Ground-state positivity for a cluster–Ising model on an open chain of three sites

Each site has a spin ½ with Pauli matrices X, Y, Z, and a string is a product of these. Without a trial state, bound ⟨O⟩ from below in every ground state, for
  (a) H = −2X₁Z₂ − 4Z₁X₂Z₃ − 2Z₂X₃ + Z₁Z₂ + Z₂Z₃
    O = Z₁X₂Z₃
  (b) H = −2X₁Z₂ − Z₁X₂Z₃ − 2Z₂X₃ + 3Z₁Z₂ + 3Z₂Z₃
    O = Z₂X₃
  (c) H = −3X₁Z₂ − 4Z₁X₂Z₃ − 3Z₂X₃ + Z₁Z₂ + Z₂Z₃
    O = Z₂X₃
  (d) H = −4X₁Z₂ − Z₁X₂Z₃ − 4Z₂X₃ + X₁X₂ + X₂X₃
    O = X₁Z₂

Lower bounds are rounded down. Percentages come from the rounded numbers as printed.

(a) No operator A can lower a ground state's energy E₀, so ⟨A†[H, A]⟩ = ⟨A†(H − E₀)A⟩ ≥ 0. Write Re for the Hermitian part. Squares have nonnegative means in any state. Take
  A₁ = 7Z₂ − 6iZ₁Y₂Z₃
    [H, A₁] = 56iZ₁Y₂Z₃ − 48Z₂ − 12X₂Z₃ − 12Z₁X₂
    Re(A₁†[H, A₁]) = −672 + 680Z₁X₂Z₃ − 72Z₁Z₂ − 72Z₂Z₃
  A₂ = 9 − 9Z₁X₂Z₃ + Z₁Z₂ + 2Z₂Z₃ + iY₂Z₃
    A₂†A₂ = 168 − 160Z₁X₂Z₃ + 36Z₁Z₂ + 36Z₂Z₃ + 4Z₁Z₃ + 4X₂
Let W = Re(A₁†[H, A₁]) + 2A₂†A₂, and compare it with O term by term:
operator | coefficient in W | in 360·O
Z₁X₂Z₃ | 680 + 2·(−160) = 360 | 360
Z₁Z₂ | −72 + 2·36 = 0 | 0
Z₂Z₃ | −72 + 2·36 = 0 | 0
Z₁Z₃ | 2·4 = 8 | 0
X₂ | 2·4 = 8 | 0
1 | −672 + 2·168 = −336 | 0
So 360·O = W + 336 − 8Z₁Z₃ − 8X₂. As ⟨W⟩ ≥ 0 and no string's mean exceeds 1 in size, ⟨O⟩ ≥ (336 − 8 − 8)/360 = 8/9 ≥ 0.8888.

Numerically (uncertified) the mean is 0.972, of which the bound proves 91%.

(b) Take
  A₁ = 2Z₃ − iZ₂Y₃
    [H, A₁] = 8iZ₂Y₃ − 4Z₃ − 6X₃
    Re(A₁†[H, A₁]) = −16 + 20Z₂X₃ − 6Z₂Z₃
  A₂ = 4X₂ + 2iY₂X₃ − 3iY₂Z₃
    A₂†A₂ = 29 − 16Z₂X₃ + 24Z₂Z₃
Let W = 4Re(A₁†[H, A₁]) + A₂†A₂:
operator | in W | in 64·O
Z₂X₃ | 4·20 − 16 = 64 | 64
Z₂Z₃ | 4·(−6) + 24 = 0 | 0
1 | 4·(−16) + 29 = −35 | 0
So 64·O = W + 35. As ⟨W⟩ ≥ 0, ⟨O⟩ ≥ 35/64 ≥ 0.5468.

Numerically the mean is 0.654, of which the bound proves 84%.

(c) Take
  A₁ = Z₃ − iZ₂Y₃
    [H, A₁] = 6iZ₂Y₃ − 6Z₃ − 2X₃
    Re(A₁†[H, A₁]) = −12 + 12Z₂X₃ − 2Z₂Z₃
  A₂ = Z₂X₃ + 3Z₂Z₃ − 3iY₃
    A₂†A₂ = 19 + 6Z₂Z₃ − 18Z₂X₃
Let W = 3Re(A₁†[H, A₁]) + A₂†A₂:
operator | in W | in 18·O
Z₂X₃ | 3·12 − 18 = 18 | 18
Z₂Z₃ | 3·(−2) + 6 = 0 | 0
1 | 3·(−12) + 19 = −17 | 0
So 18·O = W + 17. Thus ⟨O⟩ ≥ 17/18 ≥ 0.9444.

Numerically the mean is 0.990, of which the bound proves 95%.

(d) A commutator with H has mean 0 in any eigenstate. Take
  A₁ = Z₁X₂ − iY₁X₂X₃
    [H, A₁] = −8Y₁Y₂ − 8iZ₁Y₂X₃ − 2iY₁ + 2Z₁X₃
    Re(A₁†[H, A₁]) = −16X₁Z₂ + 16Z₂X₃ − 4X₁X₂ + 4X₂X₃
  A₂ = Z₁ − 2iY₁Z₂ + Z₁Z₂X₃
    [H, A₂] = 8iY₁Z₂ − 16Z₁ + 8iY₁X₃ − 2iY₁X₂ − 2iZ₁Y₂ − 4Y₁Y₂X₃
    Re(A₂†[H, A₂]) = −32 + 48X₁Z₂ + 16X₁X₃ − 32Z₂X₃ + 6X₁X₂ − 10X₂X₃
  A₃ = 3X₂ + 3iY₂X₃ − X₁
    [H, A₃] = −24iX₁Y₂ − 24X₁X₂X₃ − 6Z₂ + 2iY₁X₂Z₃ − 24iY₂X₃ − 24X₂ − 6X₁Z₂X₃
    Re(A₃†[H, A₃]) = −144 + 150X₁Z₂ − 144X₁X₃ + 2Z₁X₂Z₃ + 150Z₂X₃ + 6X₁X₂ + 6X₂X₃ − 6Y₁Z₂Y₃
  i[H, X₁Y₂X₃]/2 = −4X₂X₃ − Y₁Z₂Y₃ − 4X₁X₂ − Z₂X₃ − X₁Z₂, whose mean is 0
Let W = 30Re(A₁†[H, A₁]) + 15Re(A₂†[H, A₂]) + Re(A₃†[H, A₃]) − 6(i[H, X₁Y₂X₃]/2):
operator | in W | in 396·O
X₁Z₂ | 30·(−16) + 15·48 + 150 − 6·(−1) = 396 | 396
Z₂X₃ | 30·16 + 15·(−32) + 150 − 6·(−1) = 156 | 0
X₁X₂ | 30·(−4) + 15·6 + 6 − 6·(−4) = 0 | 0
X₂X₃ | 30·4 + 15·(−10) + 6 − 6·(−4) = 0 | 0
X₁X₃ | 15·16 − 144 = 96 | 0
Z₁X₂Z₃ | 2 | 0
Y₁Z₂Y₃ | −6 − 6·(−1) = 0 | 0
1 | 15·(−32) − 144 = −624 | 0
So 396·O = W + 624 − 96X₁X₃ − 2Z₁X₂Z₃ − 156Z₂X₃. Thus ⟨O⟩ ≥ (624 − 96 − 2 − 156)/396 = 185/198 ≥ 0.9343.

Numerically the mean is 0.976, of which the bound proves 96%.